A Peierls distortion of the Hubbard model on a branched chain with three sites per cell at n = 1

Spin-½ electrons move on an infinite one-dimensional lattice with sites A, B and C in each cell. Each cell's bonds, with the far end's cell offset in brackets, are of two types:
  α: A–C, B–C
  β: C–C(1)
Coordination numbers are 1 for A and B, and 4 for C.

  H = −Σ_bonds t T_ij + Σ_sites (U/2) q_i²,

with T_ij = Σ_σ (c†_iσ c_jσ + h.c.) and q_i = n_i − 1. Here t = 1 and U = 8. There is n = 1 electron per site, and e is the ground-state energy per site. A static distortion multiplies t by 1 + u on A–C, and by 1 − u on B–C, at an elastic cost Ku² per site, with |u| ≤ 1. For which K does the minimum of Φ = e(u) + Ku² provably lie at u ≠ 0, and where?

Bounds on e, Φ and |u| are rounded outwards (lower ones down, upper ones up), and the limits on K down. Gaps come from the printed numbers.

Lower bounds come from Anderson's argument. In a symmetry-averaged state equivalent terms have equal means, so one cell of H has the same mean as any cluster operator h with the same total coefficient for each type of term. That mean is at least the lowest level of h over all particle numbers. The equivalent sites are A ~ B. At u ≠ 0 only the symmetries that keep the distortion count, so some types split. The coefficients are optimized on the sites A0 B0 C0 C1, and then on C0 A1 B1 C1 A2 B2 C2 C3, there with T_ij and S_i·S_j allowed on further pairs (S_i the spin at i), in 5 s a point. Sites are named by position, so B1 is site B of cell 1. Upper bounds are from matrix-product states of bond dimension up to 56. The gap between the two is given relative to the energy 0.2958 that the undistorted trial state gains over uncorrelated sites, filled at random so as to minimize just the on-site terms. These have energy 0.

At u = 0, with sites numbered from 1 as listed, the coefficients on four sites round to
  h = −2(T_13 + T_23)/2 − T_34 + 8(q_1² + q_2²)/2 + 4.33 q_3² − 0.33 q_4².
With 0, 1, 2, … electrons the lowest levels are about 12.00, 6.32, 1.91, −1.234, −1.230, −1.234, 1.91, 6.32, 12.00. The proved minimum gives e ≥ −1.2339/3 = −0.4113. A separate certificate, not shown, has less rounded coefficients, and its own minimum over all particle numbers gives −0.4102.

At u = 0.5, the coefficients on four sites round to
  h = −1.5 T_13 − 0.5 T_23 − T_34 + 4 q_1² + 4 q_2² + 4.18 q_3² − 0.18 q_4².
The levels are about 12.00, 6.24, 1.97, −1.428, −1.432, −1.428, 1.97, 6.24, 12.00. The proved minimum gives e ≥ −1.4320/3 ≥ −0.4774. A separate certificate with less rounded coefficients gives −0.4773.

The table's other lower bounds, including all those on 8 sites, come from separate certificates that are not shown. Unless stated otherwise, what follows uses the better lower bound in each row.
u | lower bound, 4 sites | lower bound, 8 sites | upper bound | gap
0 | −0.4102 | −0.3052 | −0.2958 | 3.2%
0.1 | −0.4129 | −0.3090 | – | –
0.2 | −0.4211 | −0.3206 | −0.3130 | 2.6%
0.3 | −0.4348 | −0.3394 | −0.3337 | 1.9%
0.4 | −0.4536 | −0.3649 | −0.3606 | 1.5%
0.5 | −0.4773 | −0.3956 | −0.3923 | 1.1%
0.6 | −0.5055 | −0.4302 | −0.4276 | 0.88%
0.8 | −0.5737 | −0.5088 | −0.5068 | 0.68%
1 | −0.6550 | −0.5970 | – | –

The lattice distorts if some trial state has Φ below the lower bound at u = 0:
  u = 0.2: (−0.3052 + 0.3130)/0.2² proves it for K < 0.195
  u = 0.3: (−0.3052 + 0.3337)/0.3² proves it for K < 0.316
  u = 0.4: (−0.3052 + 0.3606)/0.4² proves it for K < 0.346
  u = 0.5: (−0.3052 + 0.3923)/0.5² proves it for K < 0.348
  u = 0.6: (−0.3052 + 0.4276)/0.6² proves it for K < 0.340
  u = 0.8: (−0.3052 + 0.5068)/0.8² proves it for K < 0.315
So u ≠ 0 for every K < 0.348. The bound from four sites would reach K < 0.150. If the trial energy at u = 0 were exact, the limit would be 0.430.

A symmetry reverses u, and e is concave in u since H is linear in it. So between grid points e lies above the chords of the lower bounds. At K = 0.28 the best trial state has Φ ≤ −0.5068 + 0.28 × 0.8² ≤ −0.3276.
range of u | slope of the chord | Φ is at least | verdict
0 to 0.1 | −0.038 | −0.3065 | excluded
0.1 to 0.2 | −0.116 | −0.3094 | excluded
0.2 to 0.3 | −0.188 | −0.3142 | excluded
0.3 to 0.4 | −0.255 | −0.3201 | excluded
0.4 to 0.5 | −0.307 | −0.3256 | excluded
0.5 to 0.6 | −0.346 | −0.3294 | possible
0.6 to 0.8 | −0.393 | −0.3324 | possible
0.8 to 1 | −0.441 | −0.3296 | possible
Solving for the crossings, and rounding outwards, leaves 0.53 ≤ |u| ≤ 0.88.

At K = 0.19, u = 0.8 gives Φ ≤ −0.3852, which leaves 0.77 ≤ |u| ≤ 1. At K = 0.6, u = 0 gives Φ ≤ −0.2958, which leaves |u| ≤ 0.22. At K = 2, u = 0 gives Φ ≤ −0.2958, which leaves |u| ≤ 0.08.